Magnetization steps of spins 1/2 on a polyhedron of 8 triangles and 6 quadrilaterals

All 12 sites have spin s = 1/2. H = Σ J Sᵢ·Sⱼ over 24 bonds:
J = 1 on the path 1–2–…–12, 1–8, 1–11, 2–4, 2–6, 2–7, 3–11, 4–6, 4–12, 5–10, 6–9, 8–10, 8–11, 10–12
Bound the lowest energy E(S) of each total spin. With M the total Sᶻ, which M are provably the ground state's in H − hM?

Bounds on E(S) are rounded outwards (lower ones down, upper ones up). Gaps, steps and percentages come from the printed numbers.

The polarized state has E(6) = 24×0.25 = 6. A magnon Σ uᵢS⁻ᵢ lowers this by ε if εuᵢ = Σⱼ J sⱼ(uᵢ − uⱼ). Here Σⱼ J sⱼ is 1.5 on {1,3,5,7,9,12} and 2.5 on {2,4,6,8,10,11}, which leads to ε(ε − 1)³(ε − 3/2)²(ε − 2)(ε − 3)³(ε − 7/2)² = 0. The largest ε is 3.5 (2-fold). Magnons are bosons whose hard cores and SᶻSᶻ repulsion (J > 0) only raise the energy, so E(6 − k) ≥ 6 − 3.5k, and ε is the saturation field. A mode with this ε has u = 2 on {6,10}, 1 on {1,3}, −1 on {5,9} and −2 on {2,11}, and 0 elsewhere.

For S = 3, split H − (10/3)M into solvable pieces and their symmetry images, whose minima add up to a lower bound. S(A) sums the spins on the sites A, and a ⊗ b → c gives the sizes of two spins and of their sum. M′ is a piece's own M:
  (1/3) S₁·S₂ − (1/3)M′ is least at 1/2 ⊗ 1/2 → 0: (1/3)×(−3/4) − (1/3)×0 = −1/4; likewise S₃·S₁₁, S₄·S₁₂, S₅·S₁₀, S₆·S₉ and S₇·S₈
  (1/3) S₂·S(1,3) − (1/2)M′ is least at 1/2 ⊗ 1 → 1/2: (1/3)×(−1) − (1/2)×(1/2) = −7/12 [12 images]
  (1/3) S(1,8,11)² − M′ is least at spin 1/2: (1/3)×(3/4) − 1×(1/2) = −1/4; likewise S(2,3,4)², S(2,6,7)², S(4,5,6)², S(8,9,10)² and S(10,11,12)²
  (1/6) S(2,4,6)² is least at spin 1/2: (1/6)×(3/4) = 1/8; likewise S(8,10,11)²
Bonds in several pieces get their full J: 3×1/3 = 1 on 1–2; 2/3 + 1/3 = 1 on 1–8, 2–4 (and bonds equivalent by symmetry). The pieces' fields total 1 + 4×1/2 + 1/3 = 10/3 on 1, 3, 5, 7, 9, 12; 2×1 + 2×1/2 + 1/3 = 10/3 on 2, 4, 6, 8, 10, 11. Subtract the squares' s(s+1) terms, 21/4. The sum is −6×1/4 − 12×7/12 − 6×1/4 + 2×1/8 − 21/4 = −15, so at M = S, E(S) ≥ −15 + (10/3)S.

A moment bound minimizes ⟨H⟩ requiring only ⟨O†O⟩ ≥ 0 for spin polynomials O of a given degree (at degree 3, scalars and vectors on connected sites), and that S² acts as S(S+1) in the moments used. From degree 2 it also uses two facts about a sector's lowest state: ⟨[H, Sᵢ·Sⱼ×Sₖ]⟩ = 0, and ⟨[O, [H, O]]⟩ ≥ 0 for O = Σ c Sᵢ·Sⱼ. At S = 3 the sizes are 10 (<0.1 s), 160 (0.1 s) and 934 (0.9 s) moments. Certified bounds on E(S), with the pieces retuned for each S:
S | multiplets | magnons ≥ | pieces ≥ | degree 1 ≥ | degree 2 ≥ | degree 3 ≥ | trial ≤
5 | 11 | 2.500 | 2.250 | −4.298 | 2.413 | 2.499 | 2.500
4 | 54 | −1.000 | −1.500 | −6.971 | −0.831 | −0.671 | −0.622
3 | 154 | −4.500 | −5.000 | −8.987 | −3.343 | −3.232 | −3.159
2 | 275 | −8.000 | −7.000 | −10.332 | −5.143 | −4.971 | −4.778
1 | 297 | −11.500 | −8.000 | −11.029 | −6.235 | −6.020 | −5.864
0 | 132 | −15.000 | −9.000 | −11.251 | −6.598 | −6.528 | −6.522

Relative to the spectrum's width, about 6 + 6.522 = 12.522, the worst gaps to the trial energies are 68% for magnons (at S = 0), 20% for pieces (at S = 0), 54% for degree 1 (at S = 5), 3.0% for degree 2 (at S = 1) and 1.5% for degree 3 (at S = 2).

M = S is lowest wherever its trial energy − hS is below the lower bound − hS′ of every other spin S′. That proves these steps below saturation:
  M = 0 between h = 0 and −6.02 + 6.522 = 0.502
  M = 1 between h = −5.864 + 6.528 = 0.664 and −4.971 + 5.864 = 0.893
  M = 2 between h = −4.778 + 6.02 = 1.242 and −3.232 + 4.778 = 1.546
  M = 3 between h = −3.159 + 4.971 = 1.812 and −0.671 + 3.159 = 2.488
  M = 4 between h = −0.622 + 3.232 = 2.61 and 2.5 + 0.622 = 3.122
  M = 5 between h = 2.5 + 0.671 = 3.171 and 6 − 2.5 = 3.5
The widest of these, at 1/2 of the full M, spans 19% of the saturation field.